Vibrational levels v = 0 to 6 of ³⁴S¹²⁷I

The ²Π state of ³⁴S¹²⁷I, not rotating and with electron spin ignored, is modelled in cm⁻¹ on the whole line by

H = −1.611 d²/dx² + V, V = 22880y² + 700y³ + 400y⁴ + 1100y⁶, y = 1 − e⁻ˣ < 1.

Here x = 1.6(r − 2.329) for a bond length r in Å, and the reduced mass 26.796 u gives the kinetic coefficient K = 1.611. V was fitted to CCSD(T)/def2-TZVPP energies from 2.12 to 2.64 Å (rms error 0.3 cm⁻¹ about its unrounded minimum) and made to keep a single well outside that range; the rounded numbers define H.

Enclose the eigenvalues E₀ < … < E₆. Could a single Morse curve have these 7 levels? All claims are about this model, not about experiment.

Bounds, including derived ones and any figure marked "at least", are rounded outwards (lower ones down, upper ones up). Unless stated otherwise, widths and differences come from the printed numbers.

A lower bound on E₆ from a trial function needs one on E₇ first. The Morse curve M = 22860(y + 0.0015)² − 8 lies under V, since V − M ≈ 7.949 − 68.58y + 20y² + 700y³ + 400y⁴ + 1100y⁶ is never negative for y ≤ 1 (Sturm's theorem). Its levels, 384.3854(v + ½) − 1.611(v + ½)² − 8, are lower bounds by the min–max principle: E₀ ≥ 183.7, E₁ ≥ 564.9, E₂ ≥ 942.8, E₃ ≥ 1317.6, E₄ ≥ 1689.1, E₅ ≥ 2057.3, E₆ ≥ 2422.4 and E₇ ≥ 2784.2.

As trial functions take φ_v = exp(−(118.92 − v)x − 119.3e⁻ˣ) L_v^(237.84 − 2v)(238.6e⁻ˣ), with L a Laguerre polynomial. They are the eigenfunctions of a Morse curve close to 22929(y + 0.00101)², and their mean energies ε and variances σ² are rational. Kato's inequalities, ε − σ²/(β − ε) ≤ E_v ≤ ε + σ²/(ε − α) for E_(v−1) ≤ α < ε < β ≤ E_(v+1), pass each level's best bound so far to its neighbour. Going down, the first step is 2432.9520 − 27.97/(2784.2 − 2432.9520) for E₆. Going up from E₀ ≤ 191.636, the first step is 572.6116 + 13.69/380.9756 for E₁.

v | ε | σ² | lower | upper
0 | 191.6352 | 6.103 | 191.619 | 191.636
1 | 572.6116 | 13.69 | 572.575 | 572.648
2 | 950.6091 | 14.14 | 950.571 | 950.647
3 | 1325.6350 | 11.59 | 1325.603 | 1325.666
4 | 1697.6963 | 10.22 | 1697.668 | 1697.724
5 | 2066.7998 | 14.24 | 2066.760 | 2066.839
6 | 2432.9520 | 27.97 | 2432.872 | 2433.029

Lehmann's method uses all functions at once: if (H − λ)(H − 2784.2) is negative on a j-dimensional space, at least j levels lie between λ and 2784.2, and as at most 7 lie below that, E_(7−j) > λ. Take exp(−(112.92 + k)x − 119.3e⁻ˣ) for k = 0, …, N − 1, which span φ₀ to φ₆ at N = 7. With Ritz values from above, the widths for some of the levels, in parts per million of the fundamental (381.0 cm⁻¹), are as follows. The first row is the table above, and the others are taken before rounding. Only the first row's time includes optimizing the exponents.

functions | E₀ | E₁ | E₃ | E₄ | E₅ | E₆ | time
one each | 45 | 190 | 170 | 150 | 210 | 410 | 800 ms
N = 7 | <0.001 | <0.001 | 1.0 | 15 | 40 | 170 | 8 ms
N = 11 | <0.001 | <0.001 | <0.001 | <0.001 | 0.0016 | 0.59 | 10 ms
N = 15 | <0.001 | <0.001 | <0.001 | <0.001 | <0.001 | <0.001 | 20 ms

For v = 2 and 3, ε is provably below E_v (by up to 0.0041), so the mean alone would have been a false upper bound. The best of these enclosures for ³⁴S¹²⁷I, rounded outwards, are:

v | E_v | E_v − 2E_(v−1) + E_(v−2)
0 | [191.61958, 191.61959] | –
1 | [572.60786, 572.60787] | –
2 | [950.61199, 950.61200] | [−2.98417, −2.98413]
3 | [1325.63910, 1325.63911] | [−2.97704, −2.97700]
4 | [1697.69599, 1697.69600] | [−2.97024, −2.97020]
5 | [2066.78921, 2066.78922] | [−2.96369, −2.96365]
6 | [2432.92499, 2432.92500] | [−2.95746, −2.95742]

A Morse spectrum has equal second differences, so these levels are not one. Extrapolating it from the lowest three gives 15E₂ − 24E₁ + 10E₀ for v = 6. That lies in [2432.78677, 2432.78726], and is too low by at least 0.13 cm⁻¹.

Gaps and ratios use the printed bounds unless stated. Intermediate decimals and uncertified values are each rounded from full precision.